Bounds on the charge gap of the cyclononatetraenyl radical in the Hubbard model

The molecule is C₉H₉, with the SMILES [CH]1C=CC=CC=CC=C1. Its nine carbons, numbered in that order, have one π orbital each, and the nine bonds are 1–2–…–9 and 1–9. The Hamiltonian is H = −t Σ hᵢⱼ + U Σ nᵢ↑nᵢ↓, where hᵢⱼ = Σσ (c†ᵢσ cⱼσ + h.c.) hops along a bond. Here t = 1 and U = 2, so energies are in units of t.

E(N) is the lowest energy of this finite lattice model with N π electrons and any spin. We bound Δ = E(10) + E(8) − 2E(9), the model's ionization energy less its electron affinity.

Bounds are rounded outwards (lower ones down, upper ones up). Differences and percentages come from the printed numbers.

The Hückel levels are −2, −1.5321 (twice), −0.3473 (twice), 1 (twice) and 1.8794 (twice), so nine free electrons leave an open shell, with three in the two orbitals at −0.3473.

energy | N = 8 | N = 9 | N = 10 | second difference
free electrons | −10.8230 | −11.1703 | −11.5176 | 0.0000
least interaction energy | 0 | 0 | 2 | 2
best determinant found (upper bounds) | −7.506 | −6.800 | −5.961 | 0.133
Lanczos vector (upper bounds) | −8.005 | −7.391 | −6.527 | 0.250

The Lanczos vectors have spins 1, 1/2 and 0. To prove Δ > 0, lower bounds on E(8) and E(10) must add up to more than 2×(−7.391) = −14.782. For each N we minimize ⟨H⟩ over moments for which ⟨A†B⟩ is a positive semidefinite matrix and ⟨A†(Σnᵢ − N)⟩ = 0, averaging over the 18 permutations of the atoms that preserve H, and verify the dual solution in interval arithmetic. For N = 9 every multiplet has a member with total Sᶻ = ½, so that is fixed too. Rung 0 draws A and B from 1, cᵢσ, nᵢ, nᵢ↑nᵢ↓, cᵢ↑cᵢ↓ and the spins Sᵢ, and each later rung adds a family, all together with adjoints, spin-rotated images and i ↔ j.

rung | added | most moments | seconds | E(8) ≥ | E(9) ≥ | E(10) ≥ | Δ ≥ | Δ ≤
0 | – | 43 | 0.3 | −10.823 | −11.171 | −9.518 | −5.559 | 7.810
1 | nᵢ↓cᵢ↑ on the 9 atoms | 59 | 0.3 | −8.743 | −7.962 | −6.877 | −0.838 | 1.392
2 | Sᶻᵢcⱼ↑ + S⁻ᵢcⱼ↓ on the 9 bonds | 112 | 0.5 | −8.376 | −7.712 | −6.704 | −0.298 | 0.892
3 | Sᶻᵢcₖ↑ + S⁻ᵢcₖ↓ on the 9 pairs i, k two bonds apart | 197 | 1.2 | −8.305 | −7.640 | −6.647 | −0.170 | 0.748
4 | c†ⱼ↓cᵢ↑cᵢ↓ on the 9 bonds | 297 | 2.5 | −8.300 | −7.629 | −6.638 | −0.156 | 0.726
5 | c†c and cc on all 36 pairs (the D, Q and G conditions) | 553 | 12 | −8.140 | −7.520 | −6.591 | 0.051 | 0.508
6 | nᵢcⱼ↑ on the 9 bonds | 663 | 15 | −8.117 | −7.505 | −6.574 | 0.091 | 0.478
7 | the spin-½ parts of c†cc, one factor per atom, on the 9 connected triples | 1114 | 41 | −8.078 | −7.470 | −6.552 | 0.152 | 0.408

Rung 5 is the first to prove Δ > 0. By the last, nine electrons are favoured over both 8 and 10 for every chemical potential between −7.391 + 8.078 = 0.687 and −6.552 + 7.391 = 0.839. Rung 7 shows that the determinants' 0.133 is too low. The last brackets on the three energies are 0.073, 0.079 and 0.025 wide, which makes that on Δ 0.256 wide, or 102% of the trial states' |Δ|.

Rung 7 gives these bounds when it is told less about the sector.

rung 7 with | E(8) ≥ | E(9) ≥ | E(10) ≥ | Δ ≥ | Δ ≤
no condition on Sᶻ | −8.078 | −7.512 | −6.552 | 0.152 | 0.492
only ⟨Σnᵢ⟩ = N | −8.079 | −7.513 | −6.552 | 0.151 | 0.494

These are some of the last rung's uncertified moments, with the symmetry-averaged trial states' in brackets.

moment | N = 8 | N = 9 | N = 10
⟨n₁⟩ | 0.889 (0.889) | 1.000 (1.000) | 1.111 (1.111)
Σ⟨nᵢ↑nᵢ↓⟩ | 1.069 (1.149) | 1.464 (1.536) | 2.190 (2.220)

For other values of U rung 7 gives:

U | E(8) | E(9) | E(10) | Δ ≥ | trial Δ | Δ ≤
1 | [−9.300, −9.284] | [−9.129, −9.108] | [−8.888, −8.883] | 0.028 | 0.049 | 0.091
4 | [−6.437, −6.181] | [−5.217, −5.016] | [−2.686, −2.576] | 0.909 | 1.275 | 1.677
8 | [−4.774, −4.414] | [−3.063, −2.859] | [3.156, 3.345] | 4.100 | 4.649 | 5.057
16 | [−3.512, −3.261] | [−1.608, −1.489] | [12.468, 12.611] | 11.934 | 12.328 | 12.566